Ground-state bootstrap of two planar rotors with nematic coupling

The angles φⱼ have period 2π, and nⱼ = −i ∂/∂φⱼ has no cut-off. H = n₁² + n₂² + V, with
  V = −6 cos 2φ₁ + 0.5 cos(φ₁ − φ₂) − cos(2φ₁ − 2φ₂).
Bound the ground energy E₀ on both sides.

Bounds are rounded outwards (lower ones down, upper ones up). Gaps and growth factors come from the printed numbers.

The ground state is invariant under (φ₁, φ₂) → (−φ₁, −φ₂) and (φ₁, φ₂) → (φ₁ + π, φ₂ + π). For an angle θ, write i[H, θ] = 2κm with [θ, m] = i, and V′ = i[m, V]. The stationarity of m sin tθ is the recursion 2κt⟨m cos tθ m⟩ = ⟨V′ sin tθ⟩ − ½κt³⟨cos tθ⟩. For instance, at t = 1:
  θ = 2φ₁: κ = 4, m = 0.5n₁, V′ = 6 sin 2φ₁ − 0.25 sin(φ₁ − φ₂) + sin(2φ₁ − 2φ₂)
    ⟨m cos θ m⟩ = (24 − 16⟨cos 2φ₁⟩ − ⟨cos(φ₁ + φ₂)⟩ + 4⟨cos 2φ₂⟩ − 24⟨cos 4φ₁⟩ + ⟨cos(3φ₁ − φ₂)⟩ − 4⟨cos(4φ₁ − 2φ₂)⟩)/64
  θ = 2φ₁ − 2φ₂: κ = 8, m = 0.25n₁ − 0.25n₂, V′ = 3 sin 2φ₁ − 0.25 sin(φ₁ − φ₂) + sin(2φ₁ − 2φ₂)
    ⟨m cos θ m⟩ = (4 − ⟨cos(φ₁ − φ₂)⟩ + 12⟨cos 2φ₂⟩ − 32⟨cos(2φ₁ − 2φ₂)⟩ − 12⟨cos(4φ₁ − 2φ₂)⟩ + ⟨cos(3φ₁ − 3φ₂)⟩ − 4⟨cos(4φ₁ − 4φ₂)⟩)/128
  θ = φ₁ − φ₂: κ = 2, m = 0.5n₁ − 0.5n₂, V′ = 6 sin 2φ₁ − 0.5 sin(φ₁ − φ₂) + 2 sin(2φ₁ − 2φ₂)
    ⟨m cos θ m⟩ = (−1 + 12⟨cos(φ₁ + φ₂)⟩ − 12⟨cos(3φ₁ − φ₂)⟩ + ⟨cos(2φ₁ − 2φ₂)⟩ − 4⟨cos(3φ₁ − 3φ₂)⟩)/16

For a real periodic F, H is the local energy ε = (H exp F)/exp F plus a positive form in the operators ∂ⱼ − ∂ⱼF. Take
  F = 0.66 cos 2φ₁ − 0.29 cos(φ₁ − φ₂) + 0.05 cos(2φ₁ − 2φ₂)
  ∂₁F = −1.32 sin 2φ₁ + 0.29 sin(φ₁ − φ₂) − 0.1 sin(2φ₁ − 2φ₂)
  ∂₂F = −0.29 sin(φ₁ − φ₂) + 0.1 sin(2φ₁ − 2φ₂)
  ε = −0.9653 − 3.36 cos 2φ₁ + 0.3828 cos(φ₁ + φ₂) − 0.022 cos(φ₁ − φ₂) − 0.132 cos 2φ₂ + 0.8712 cos 4φ₁ − 0.3828 cos(3φ₁ − φ₂) − 0.5159 cos(2φ₁ − 2φ₂) + 0.132 cos(4φ₁ − 2φ₂) − 0.058 cos(3φ₁ − 3φ₂) + 0.01 cos(4φ₁ − 4φ₂)
A sum of squares proves ε ≥ −4.05, so E₀ ≥ −4.05. With more harmonics,
  F = 0.88 cos 2φ₁ − 0.13 cos(φ₁ + φ₂) − 0.3 cos(φ₁ − φ₂) − 0.04 cos 4φ₁ + 0.04 cos(3φ₁ − φ₂) + 0.09 cos(2φ₁ − 2φ₂)
  ε = −1.7089 − 2.1504 cos 2φ₁ + 0.2584 cos(φ₁ + φ₂) + 0.0256 cos(φ₁ − φ₂) − 0.3168 cos 2φ₂ + 0.8984 cos 4φ₁ − 0.2768 cos(3φ₁ + φ₂) − 0.1488 cos(3φ₁ − φ₂) + 0.0457 cos(2φ₁ + 2φ₂) − 0.1796 cos(2φ₁ − 2φ₂) − 0.2816 cos 6φ₁ + 0.0208 cos(5φ₁ + φ₂) + 0.2592 cos(5φ₁ − φ₂) + 0.2688 cos(4φ₁ − 2φ₂) − 0.108 cos(3φ₁ − 3φ₂) + 0.0128 cos 8φ₁ − 0.0192 cos(7φ₁ − φ₂) − 0.0208 cos(6φ₁ − 2φ₂) + 0.0288 cos(5φ₁ − 3φ₂) + 0.0324 cos(4φ₁ − 4φ₂)
Now ε ≥ −3.59, so E₀ ≥ −3.59.

At level L, an operator O combines products of up to L of V's exponentials, and of up to L − 1 with one nⱼ. Every state has ⟨O†O⟩ ≥ 0, and the ground state is stationary and has ⟨O†[H, O]⟩ ≥ 0 too. The least and greatest ⟨H⟩ that they allow bound E₀, by exactly checked semidefinite duals. The gap is from the lower bound to the best trial energy, relative to the energy gained from V, −E₀ ≈ 3.07.

L | operators | lower, from ⟨O†O⟩ alone | lower | upper | gap | seconds
1 | 9 | −3.65 | −3.47 | none | 0.13 | 0.07
2 | 35 | −3.118 | −3.0771 | −1.19 | 0.0030 | 0.4
3 | 85 | −3.079 | −3.067972 | −2.39 | 1.4×10⁻⁵ | 7

Trial states give E₀ ≤ −3.022 (a product state) and E₀ ≤ −3.067928 (all |nⱼ| ≤ 15). With constraints left out at level 2:

restriction | lower | distance from the best trial energy grows by
no exponential multiplies an nⱼ | −3.17 | ×11
only multiples of one term's angle | −3.086 | ×2.0
⟨O†[H, O]⟩ ≥ 0 only at level 1, stationarity kept | −3.114 | ×5.0
no new operator uses 2φ₁ | −3.35 | ×31
no new operator uses φ₁ − φ₂ | −3.111 | ×4.7

The constraints bound other means too. The last two columns are uncertified.

mean of | certified at level 2, with ⟨H⟩ ≤ the trial energy | an optimum of ⟨O†O⟩ ≥ 0 at level 1 | product state
cos(2φ₁ − 2φ₂) | [0.211, 0.247] | 0.39 | 0.18
cos(φ₁ − φ₂) | [−0.60, −0.45] | −0.49 | −0.51
cos 2φ₁ | [0.699, 0.719] | 0.72 | 0.72
n₁² | [1.38, 1.51] | 1.08 | 1.49
n₁n₂ | [−0.078, −0.052] | −0.040 | 0 within 10⁻⁴
n₂² | [0.189, 0.282] | 0.23 | 0.22

Second-order perturbation theory gives −4.63, which is provably too low. The harmonic approximation min V + ½Σω, with min V ≈ −7.5 and ω ≈ 2.71, 7.66, gives −2.315, which is provably too high.